Pairing of 24 active electrons in shells of a cubic grain: quasi-spin bounds

Above five frozen levels, the model keeps four levels at ε = 0, 3, 4, 5 (in model units), with room for Ω = 6, 3, 3, 3 time-reversed pairs. All 24 electrons are paired (seniority 0). With p_j pairs in level j, and S₊ = Σ S_j₊ creating a pair in any state,
H = 6 p₂ + 8 p₃ + 10 p₄ − G S₊S₋, G = 0.15.
Bound the lowest energy E in this sector.

Bounds are rounded outwards (lower ones down, upper ones up), and the terms that go into them to the safe side. Gaps come from the printed numbers, unless stated otherwise.

The levels are quasi-spins 3, 3/2, 3/2, 3/2, with S_j₊S_j₋ = p_j(Ω_j − p_j + 1). The Fermi sea p = (6, 3, 3, 0) gives E ≤ 42 − 0.15·(6·1 + 3·1 + 3·1) = 40.2. The total quasi-spin is ≤ 15/2, so its Casimir gives S₊S₋ ≤ 12·4 = 48 and E ≥ 42 − 0.15·48 = 34.8. The state φ that attains 48 fills each level to 4/5, and has energy (4/5)·72 − 7.2 ≤ 50.400.

Schur complement. The state φ draws 12 of 15 places without replacement, so its energy variance is (12·3/14)·[600/15 − (72/15)²] ≤ 43.6115. Orthogonal to φ the quasi-spin is ≤ 13/2, so S₊S₋ ≤ 11·3 and H ≥ 42 − 0.15·33 = 37.05. The lower root of (50.4 − E)(37.05 − E) = 43.6115 gives E ≥ 34.335.

Two-level pieces. Write H as a sum of three pieces, each with one step of the spectrum and a share of G, so that E is at least the sum of their minima. With q pairs above level k, a piece is tridiagonal in q, for two quasi-spins that Perron–Frobenius makes maximal.
k | piece | quasi-spins | q | lowest ≥
1 | 6 q − 0.0015 S₊S₋ | 3, 9/2 | 6 to 9 | 35.9549
2 | 2 q − 0.0495 S₊S₋ | 9/2, 3 | 3 to 6 | 4.8048
3 | 2 q − 0.099 S₊S₋ | 6, 3/2 | 0 to 3 | −1.6533
Piece 1 has diagonal (35.955, 41.9535, 47.958, 53.9685) and off-diagonal −0.0015·(√126, √160, √108). Shifted by −35.9549, its pivots are 0.000100, 3.16, 12.0, 18 > 0.
Piece 2 has diagonal (4.9605, 6.614, 8.4655, 10.515) and off-diagonal −0.0495·(√108, √160, √126). Shifted by −4.8048, its pivots are 0.156, 0.110, 0.0838, 2.0 > 0.
Piece 3 has diagonal (−1.188, −0.475, 0.634, 2.139) and off-diagonal −0.099·(6, √88, √90). Shifted by 1.6533, its pivots are 0.465, 0.420, 0.234, 0.019 > 0.
Summing all three, E ≥ 39.106.

Barta. No off-diagonal element of H is positive, so E is at least the least local energy Hψ/ψ of any ψ > 0. With the amplitude Π x_j^p_j on each placement of the 12 pairs, Hψ/ψ = Σ 2ε_j p_j − G[12 + (Σ p_j/x_j)(Σ (Ω_j − p_j) x_j)]. For x = 1, 0.44, 0.25, 0.065, the five lowest of the 20 fillings p and the highest are
(6, 3, 3, 0): 42 − 0.15·(12 + 24.8182·0.195) ≥ 39.474
(6, 0, 3, 3): 54 − 0.15·(12 + 64.1539·1.32) ≥ 39.497
(6, 3, 0, 3): 48 − 0.15·(12 + 58.9721·0.75) ≥ 39.565
(3, 3, 3, 3): 72 − 0.15·(12 + 67.9721·3) ≥ 39.612
(6, 1, 2, 3): 52 − 0.15·(12 + 62.4266·1.13) ≥ 39.618
(4, 3, 3, 2): 62 − 0.15·(12 + 53.5875·2.065) ≥ 43.601
So E ≥ 39.474.

Cauchy–Schwarz. Here the hole ordering S₊S₋ = S₋S₊ + 9 does better. With weights w = 0.0927, 0.1212, 0.2626, 0.5235 of sum 1, S₋S₊ ≤ Σ S_j₋S_j₊/w_j, so H ≥ Σ f_j(p_j) − 1.35 with convex f_j:
f₁ = −(0.15/0.0927)(p + 1)(6 − p), increments −6.472, −3.236, 0, 3.236, 6.472, 9.709
f₂ = 6 p − (0.15/0.1212)(p + 1)(3 − p), increments 4.762, 7.238, 9.713
f₃ = 8 p − (0.15/0.2626)(p + 1)(3 − p), increments 7.429, 8.571, 9.714
f₄ = 10 p − (0.15/0.5235)(p + 1)(3 − p), increments 9.713, 10.287, 10.860
The 12 smallest increments end at 9.713 (next: 9.714) and give p = (6, 3, 2, 1), so E ≥ 0 + 18 + 14.2863 + 8.8538 − 1.35 ≥ 39.7901.

The projected BCS state (S₁₊ + 0.4 S₂₊ + 0.2 S₃₊ + 0.029 S₄₊)¹²|0⟩/12! has a squared norm of about 3.30×10⁻⁷, the t¹² coefficient of (1 + t)⁶ (1 + 0.16 t)³ (1 + 0.04 t)³ (1 + 0.000841 t)³. It has ⟨p⟩ ≈ 5.99, 2.96, 2.84, 0.213 and, from unrounded values, Σ 2ε_j⟨p_j⟩ ≤ 42.61166 and ⟨S₊S₋⟩ ≥ 18.42928, so E ≤ 42.61166 − 0.15·18.42928 ≤ 39.8473. Barta's least and greatest local energies Hψ/ψ for a converged ψ > 0 (20 components, 10 ms) give 39.8382 ≤ E ≤ 39.8383, with ⟨p⟩ ≈ 5.99, 2.96, 2.83, 0.223. That upper bound is a gain of 0.3617 on the sea, of which this projected state misses 2.5%.

The column G = 0.15 gives the gap from each lower bound above to 39.8383, as a share of that gain. The other two use their own gains, and retuned, unrounded bounds.
method | G = 0.0375 | G = 0.15 | G = 0.6 | time
Casimir | 9775% | 1393% | 109% | <1 ms
Schur | 23863% | 1522% | 61% | <1 ms
two-level pieces | 146% | 202% | 13% | 40 ms
Barta | 182% | 101% | 4.9% | 30 ms
Cauchy–Schwarz | 0.13% | 13% | 36% | 40 ms